Testing the harmonic approximation for a sextic single well

A particle on the line has H = −d²/dx² + V with V = 2x⁶ − 4x³ (ħ²/2m = 1). E₀ is its lowest energy. Let C be the estimate of E₀ from the harmonic approximation at the minimum of V. Prove or refute the claim E₀ ≥ C.

Bounds are rounded outwards (lower ones down, upper ones up), and in the proof C is rounded towards E₀. Gaps and percentages come from the rounded numbers as printed.

V has its least value −2 at x = 1, where its second derivative in x is 36. So C = −2 + √18 = 3√2 − 2 > 2.24.

Take ψ = φ = e^(−5(x − 1/2)²/4), so that ψ′/φ = 5/4 − 5x/2. Averaging over the normalized φ², x is Gaussian with mean 1/2 and variance 1/5, so ⟨x⟩ = 1/2, ⟨x²⟩ = 9/20, ⟨x³⟩ = 17/40 and ⟨x⁶⟩ = 1237/1600. Then
  kinetic = ⟨25x²/4 − 25x/4 + 25/16⟩ = 45/16 − 25/8 + 25/16 = 5/4
  potential = ⟨2x⁶ − 4x³⟩ = 1237/800 − 17/10 = −123/800
and E₀ ≤ 5/4 − 123/800 = 877/800 < 1.10. That is less than C, so the claim is false.

A valid lower bound. For real W(x), integrating ‖ψ′ + Wψ‖² by parts gives H = A†A + U, with A = d/dx + W and U = V + W′ − W². As A†A ≥ 0, E₀ ≥ inf U, and a number lies under U if the difference can be written with no negative term. With W = ax³, U = (2 − a²)x⁶ − 4x³ + 3ax², and inf U is largest near a = 1.00. For W = x³,
  W′ = 3x² and W² = x⁶
  U = x⁶ − 4x³ + 3x²
  U = x²(x − 1)²[(x + 1)² + 2] ≥ 0
so E₀ ≥ 0.

So 0.00 ≤ E₀ ≤ 1.10, a gap of 40% of the zero-point energy (2.76). Numerically (uncertified) E₀ ≈ 0.759. On the same scale the lower bound misses it by 28%, and the upper by 12%. C ≈ 2.243 lies above the numerical E₀ by 54% of that scale.